Spin-polarized electrons in the n = 0 Landau level at ν = 1/4 with Rytova–Keldysh repulsion: bounds in the thermodynamic limit

Spin-polarized electrons are restricted to the n = 0 Landau level of the infinite plane, at filling ν = 1/4. In units of the magnetic length ℓ and e²/ℓ, the potential's Fourier transform is 2πf(q)/q with f = 1/(1 + 5 q), the level's form factor is F(q) exp(−q²/4) with F = 1, and a uniform background cancels the q = 0 term. Bound e, the least energy per particle of a translation-invariant state.

Bounds are rounded outwards (lower ones down, upper ones up). Gaps come from the printed numbers.

A full level has the exchange energy −X, with X = ½∫ f F² exp(−q²/2) dq ≈ 0.187189 (rounded up), and uniform Hartree–Fock has e₀ = −νX ≈ −0.04680. Fourier components b_G of the local filling add Σ b_G² U(G)/(2ν), where U is the direct minus the exchange potential. These periodic states (the crystals are triangular), averaged over translations, bound e from above. Each shows its first shells with |b_G| > 0.002, with U at the unrounded G, and r collects the other shells and the rounding.
Stripes of wave number 1.25, G ≈ 1.25, 2.50, 3.75: e₀ + 2·[2·0.225²·(−0.271) + 2·0.159²·(−0.238) + 2·0.075²·(−0.186) + r] ≤ −0.132, with r ≈ −0.0015.
Electron crystal, G ≈ 1.35, 2.33, 2.69: e₀ + 2·[6·0.159²·(−0.276) + 6·0.064²·(−0.247) + 6·0.041²·(−0.229) + r] ≤ −0.14765, with r ≈ −0.00018.
Two-electron bubbles, G ≈ 0.95, 1.65, 1.90: e₀ + 2·[6·0.154²·(−0.225) + 6·0.041²·(−0.277) + 6·0.009²·(−0.268) + r] ≤ −0.131, with r ≈ −0.0074.
Three-electron bubbles, G ≈ 0.78, 1.35, 1.56: e₀ + 2·[6·0.153²·(−0.157) + 6·0.037²·(−0.276) + 6·0.005²·(−0.278) + r] ≤ −0.112, with r ≈ −0.0084.

The pair projector on relative angular momentum m has the Fourier transform 4π L_m(q²) exp(−q²/2), with Laguerre's L_m. A positive-definite interaction costs at least its Hartree energy less its self-energy, which for that projector is ν − (−1)^m per particle. Pairs with even m don't occur, so their energies can be changed freely, and the others can be lowered. So add any pair energies w_m with w_m ≤ 0 for odd m and P(q) = f F² + 2q Σ w_m L_m(q²) ≥ 0 for q ≥ 0. Then e ≥ −X − (3/4) Σ_even w_m + (5/4) Σ_odd w_m.
With w₀, …, w₂ = −0.053, −0.012, 0, Σ w_m L_m(x) = −0.065 + 0.012 x, at x = q². An exact root count shows P ≥ 0, with a local minimum of 0.0013 at q ≈ 1.62. So e ≥ −0.187189 + (−3/4)·(−0.053) + (5/4)·(−0.012) ≥ −0.16244.
With w₀, …, w₄ = −0.0736, −0.0224, −0.0069, −0.0019, 0, Σ w_m L_m(x) = −0.1048 + 0.0419 x − 0.0126 x²/2! + 0.0019 x³/3!, at x = q². An exact root count shows P ≥ 0, with local minima of 0.00039 at q ≈ 1.41 and 0.0054 at q ≈ 2.79. So e ≥ −0.187189 + (−3/4)·(−0.0805) + (5/4)·(−0.0243) ≥ −0.15719.

The table gives nearly the best such bound, with w_m to six places, as more m are used, so its rows are separate certificates that can beat the more coarsely rounded working above. It also describes the dual optimum (uncertified): the rings where P = 0, which carry all its structure factor, and its pairs per particle in each channel, which would be 1/2 without correlations.
m ≤ | e ≥ | gap | first rings, q | pairs, m = 1, 3, … | time
0 | −0.18719 | 39% | – | – | 90 ms
2 | −0.16214 | 14% | 1.63 | 0 | 0.4 s
4 | −0.15702 | 9.3% | 1.41, 2.83 | 0, 0 | 0.3 s
6 | −0.15620 | 8.5% | 1.37, 2.57, 3.94 | 0, 0, 3×10⁻⁵ | 0.3 s
8 | −0.15620 | 8.5% | 1.37, 2.57, 3.94 | 0, 0, 1×10⁻⁵, 3.66 | 0.3 s
12 | −0.15611 | 8.4% | 1.36, 2.50, 3.27 | 0, 0, 0.17, 3.01 | 0.3 s
20 | −0.15600 | 8.3% | 1.35, 2.28, 2.69 | 0, 0, 0.30, 2.63 | 0.4 s
32 | −0.15600 | 8.3% | 1.35, 2.20, 2.59 | 0, 0, 0.32, 2.58 | 1 s
So −0.15600 ≤ e ≤ −0.14765, with the lower bound from the row m ≤ 20, whose own certificate isn't printed. Gaps are shares of e₀ − (−0.14765) = 0.10085, and include the trial state's error.

Other fillings, with m ≤ 20:
ν | e ≥ | e ≤ | best state tried
1/6 | −0.14298 | −0.13778 | electron crystal
1/3 | −0.16461 | −0.15319 | electron crystal
2/5 | −0.16952 | −0.15617 | electron crystal
1/2 | −0.17502 | −0.15973 | electron crystal